Anisotropic two-mode Rabi model with a Kerr term and a cross-Kerr term: seventh level of a sector

A doublet (σz = ±1, σ₊ = σ₋† = |↑⟩⟨↓|) couples to untruncated oscillators a and b. In units of a's quantum,
H = a†a + b†b + 0.5σz + 0.1a†²a² + 0.25a†a b†b + 0.3(abσ₊ + a†b†σ₋) + 0.4(a†b†σ₊ + abσ₋).
Enclose the seventh-lowest eigenvalue E among the states that H connects to |1,0,↓⟩ (one quantum in a, none in b).

Bounds are rounded outwards (lower ones down, upper ones up). Gaps and percentage errors come from the printed numbers.

abσ₊ annihilates |1,0,↓⟩, and a†b†σ₊ and a†b†σ₋ alternately generate |1,0,↓⟩, |2,1,↑⟩, |3,2,↓⟩, |4,3,↑⟩, |5,4,↓⟩, …. In this chain d(n) = ⟨n|H|n⟩ and β(n) = ⟨n−1|H|n⟩², counting sites from 0.
|2j+1,2j,↓⟩: d(2j) = (2j+1) + 2j − 0.5 + 0.1(2j+1)(2j) + 0.25(2j+1)(2j) = 1.4j² + 4.7j + 0.5, β(2j) = 0.09(2j+1)(2j).
|2j+2,2j+1,↑⟩: d(2j+1) = (2j+2) + (2j+1) + 0.5 + 0.1(2j+2)(2j+1) + 0.25(2j+2)(2j+1) = 1.4j² + 6.1j + 4.2, β(2j+1) = 0.16(2j+2)(2j+1).
Thus d = 0.5, 4.2, 6.6, 11.7, 15.5, 22, 27.2, 35.1, … and β = 0, 0.32, 0.54, 1.92, 1.8, 4.8, 3.78, 8.96, ….

For any weight q > 0, a link can lower the energy by at most qψ(n)² + (β/q)ψ(n−1)², by a completed square. So H ≥ diag R, with R(n) = d(n) − q(n) − β(n+1)/q(n+1) and q(0) = 0. For the tail, q(2j) = 0.8(2j+1) and q(2j+1) = 0.8(2j+2) give, for n ≥ 1,
R(2j) = 1.4j² + 4.7j + 0.5 − 0.8(2j+1) − 0.2(2j+1) = 1.4j² + 2.7j − 0.5,
R(2j+1) = 1.4j² + 6.1j + 4.2 − 0.8(2j+2) − 0.1125(2j+2) = 1.4j² + 4.275j + 2.375.
Beyond site 9, R(n) ≥ R(10) = 48 ≥ x = 26.89, so there the pivots of H − x, eliminated inwards by p(n) = d(n) − x − β(n+1)/p(n+1), are at least q(n). From q(10) = 8.8, rounding down:
p(9): 24.11 − 9.9/8.8 → 22.985
p(8): 14.81 − 14.4/22.985 → 14.183
p(7): 8.21 − 6.48/14.183 → 7.753
p(6): 0.31 − 8.96/7.753 → −0.846
p(5): −4.89 + 3.78/0.846 → −0.422
p(4): −11.39 + 4.8/0.422 → −0.016
p(3): −15.19 + 1.8/0.016 → 97.31
p(2): −20.29 − 1.92/97.31 → −20.31
p(1): −22.69 + 0.54/20.31 → −22.664
p(0): −26.39 + 0.32/22.664 → −26.376
With six negative pivots, Sylvester's law of inertia allows at most six levels below x, so E ≥ 26.89.

Cutting the chain after site 9 can only raise each level (Ritz). At x = 26.892, rounding up:
p(9): 24.108 → 24.108
p(8): 14.808 − 14.4/24.108 → 14.211
p(7): 8.208 − 6.48/14.211 → 7.753
p(6): 0.308 − 8.96/7.753 → −0.847
p(5): −4.892 + 3.78/0.847 → −0.429
p(4): −11.392 + 4.8/0.429 → −0.203
p(3): −15.192 + 1.8/0.203 → −6.325
p(2): −20.292 + 1.92/6.325 → −19.988
p(1): −22.692 + 0.54/19.988 → −22.664
p(0): −26.392 + 0.32/22.664 → −26.377
Seven are negative, so E < 26.892.

Likewise, with more digits and enough sites to converge, for levels 1 to 8:
level | uncoupled | lower | upper
1 | 0.5 | 0.4134 | 0.4135
2 | 4.2 | 4.0541 | 4.0542
3 | 6.6 | 6.4627 | 6.4628
4 | 11.7 | 11.5713 | 11.5714
5 | 15.5 | 15.2838 | 15.2839
6 | 22 | 21.9383 | 21.9384
7 | 27.2 | 26.8908 | 26.8909
8 | 35.1 | 35.1255 | 35.1256
Levels 2 and 3 stay at least 2.40 apart.

Levels 6 to 8 have the mean spacing D ≈ 6.59. Each row is a separate certificate, whose pivots keep more digits than the worked ones.
last site kept | lower (pivots) | upper (chain cut there) | gap/D | time
6 | 26.68 | 27.89 | 0.18 | 4 ms
7 | 26.839 | 26.940 | 0.015 | 5 ms
8 | 26.8862 | 26.8930 | 0.0010 | 4 ms
9 | 26.89080 | 26.89092 | 1.8e-5 | 4 ms
10 | 26.8908807 | 26.8908829 | 3.3e-7 | 4 ms
11 | 26.890882375 | 26.890882390 | 2.3e-9 | 4 ms

The uncertified eigenvector's largest weights are 74% on |7,6,↓⟩, 14% on |6,5,↑⟩ and 11% on |8,7,↑⟩, with ⟨a†a⟩ ≈ 6.97, ⟨b†b⟩ ≈ 5.97 and ⟨σz⟩ ≈ −0.498. Second-order perturbation theory about site 6 gives 27.2 + 3.78/5.2 − 8.96/7.9 ≈ 26.793, which is too low by 1.5% of D.